The O–H midpoint density in HOCu from energy bounds alone

HOCu lies in the yz plane, with z pointing from O to Cu and H on the +y side. It has O–H = 0.97 Å, O–Cu = 1.78 Å and ∠HOCu = 107°. Ĥ is the Coulomb Hamiltonian of 6 electrons (32 more are frozen) in 9 orbitals: 13a′² 5a″² 14a′² of Hartree–Fock (RHF) in def2-TZVP, and the span of their 6 most occupied MP2 natural virtuals. Its rounded integrals define a finite-basis problem, not the continuum one. Energies are in mEh, with totals counted from E(RHF) = −1714.385 Eh. The Fock levels are 13a′ −470 (58% on Cu), 5a″ −382 (90% on O), 14a′ −377 (67% on O), 15a′ 572, 16a′ 874, 6a″ 908, 17a′ 1672, 7a″ 1800 and 18a′ 1829. Percentages are uncertified weights of orbitals on atoms and, below, of vectors in excitations i → a of the RHF determinant (only the largest are listed).

ψ is the lowest of 1292 ¹A′ states (in Cs), and A is the O–H midpoint density, the density of all electrons halfway between those nuclei (in a₀⁻³). Operators are projected on these states. Enclose ⟨A⟩ in ψ from the concavity of the lowest energy of Ĥ + λA, using a sharp floor under the second level and these trial states, found anew at each λ in fixed orbitals: Ritz vectors in the Hartree–Fock determinant's Krylov spaces. Bounds are rounded outwards. Widths are taken from the printed bounds; other table entries, intermediate steps and diagnostics use unrounded values.

As exceptions, the worked example's bounds on ⟨A⟩, its δ, each λ* and ratios quoted in the text come from the printed numbers. The Ritz bound U is rounded up, and Temple's L down.

Shell by shell, RHF gives 0.44823 (frozen electrons) + 2×0.04206 (13a′) + 2×0.00007 (14a′) ≈ 0.5325. A's spectrum lies between A₋ = 0.448 and A₊ = 0.621. With ψ as a trial state, the lowest ¹A′ level of Ĥ + λ(A − 0.532) obeys E₀(λ) ≤ E₀(0) + λ(⟨A⟩ − 0.532). So ⟨A⟩ is enclosed by a Ritz bound U ≥ E₀(0) and Temple's L = E − σ²/(β − E) ≤ E₀(±λ), where E and σ are a trial state's mean energy and spread. β is the second level (at λ = 0, 82% 14a′ → 15a′) rounded down, and is proved by an untimed Cholesky factorization after lifting the lowest state. λ is in mEh per a₀⁻³.

Krylov 4 (4 functions) has U = −69.73. At λ = 500, L = −69.785 − 24.941²/(553 + 69.785) ≈ −70.79, so ⟨A⟩ ≥ 0.532 + (−70.79 + 69.73)/500 ≈ 0.5298. At λ = −500, L = −71.254 − 31.140²/(550 + 71.254) ≈ −72.82, so ⟨A⟩ ≤ 0.532 + (−69.73 + 72.82)/500 ≈ 0.5382.
λ | E | σ | β | L | ⟨A⟩
−2000 | −85.57 | 58.7 | 531 | −91.15 | ≤ 0.5428
−1000 | −74.37 | 39.6 | 545 | −76.91 | ≤ 0.5392
−500 | −71.25 | 31.1 | 550 | −72.82 | ≤ 0.5382
−200 | −70.16 | 27.3 | 552 | −71.36 | ≤ 0.5402
−100 | −69.92 | 26.4 | 552 | −71.04 | ≤ 0.5451
0 | −69.74 | 25.6 | 553 | −70.80 | –
100 | −69.62 | 25.1 | 553 | −70.64 | ≥ 0.5229
200 | −69.57 | 24.7 | 553 | −70.56 | ≥ 0.5278
500 | −69.79 | 24.9 | 553 | −70.79 | ≥ 0.5298
1000 | −71.38 | 29.3 | 549 | −72.78 | ≥ 0.5289
2000 | −79.36 | 46.2 | 516 | −82.95 | ≥ 0.5253

Summed over excited states, the uncertified curvature −E₀″(0) is χ = 2×0.00899²/623 (82% 14a′ → 15a′) + 2×0.0448²/933 (51% 13a′ → 16a′) + 2×0.0165²/1157 (54% 14a′² → 15a′²) + 2×0.0294²/1185 (31% 5a″ → 6a″) + … ≈ 6.91×10⁻⁶. If the uncertainty δ = U − L(0) = 1.07 and χ stayed constant, ±λ would give a width of 2δ/λ + χλ, which is least, 0.0077, at λ* = √(2.14/(6.91×10⁻⁶)) ≈ 560. Of the actual 0.0084, rounding aside, about 44% comes from the errors of L, 42% from curvature and the rest from the error of U. Upper bounds E cannot replace L: doing so at λ = ±50 would claim [0.533304, 0.533615], and miss the true 0.533700.

For each trial space, trying round λ in a range set by λ*, the excitation gap and A's spread, and with the width in units of 0.00122, the distance from RHF's 0.53248 to the uncertified true 0.53370:
trial | dimension | ms each | δ | λ* | best λ tried | lower | upper | width
RHF | 1 | <0.1 | 330 | 9800 | ±5000 | A₋ | A₊ | 140
Krylov 2 | 2 | 1 | 30 | 2900 | ±2000 | 0.507 | 0.561 | 44
Krylov 4 | 4 | 3 | 1.1 | 560 | ±500 | 0.5298 | 0.5382 | 6.9
Krylov 6 | 6 | 4 | 0.17 | 220 | ±200 | 0.5322 | 0.5355 | 2.7
Krylov 8 | 8 | 5 | 0.022 | 80 | ±100 | 0.5331 | 0.5343 | 0.98
Krylov 12 | 12 | 7 | 0.00054 | 13 | ±10 | 0.53361 | 0.53379 | 0.15

From Krylov 4 to Krylov 12, δ shrinks 2000-fold and the width 47-fold. The RHF value, 0.532483, is first excluded by Krylov 8, and Krylov 12 proves that correlation in this space raises ⟨A⟩ by 0.00112 to 0.00131 a₀⁻³. Of the uncertified shift, 0.00122, changes of occupation (chiefly 13a′ −0.012, 5a″ −0.022, 14a′ −0.023, 15a′ +0.018 and 6a″ +0.019) supply −0.00005. The other 0.00127 is off-diagonal, A_pq times the density matrix, with its largest term from 13a′–16a′ (2×0.0428×0.0142 ≈ 0.0012).

Varying O–Cu, with new orbitals but λ kept near its best value above, Krylov 12 gives:
O–Cu | RHF value | β − U | δ | λ | lower | upper
1.60 Å | 0.5338 | 547 | 0.00049 | ±10 | 0.53429 | 0.53449
1.78 Å | 0.5325 | 623 | 0.00054 | ±10 | 0.53361 | 0.53379
2.00 Å | 0.532 | 655 | 0.00068 | ±5 | 0.53456 | 0.53500
2.10 Å | 0.5318 | 634 | 0.0010 | ±5 | 0.53456 | 0.53519

So ⟨A⟩ is lower at 1.78 Å than at any other value shown.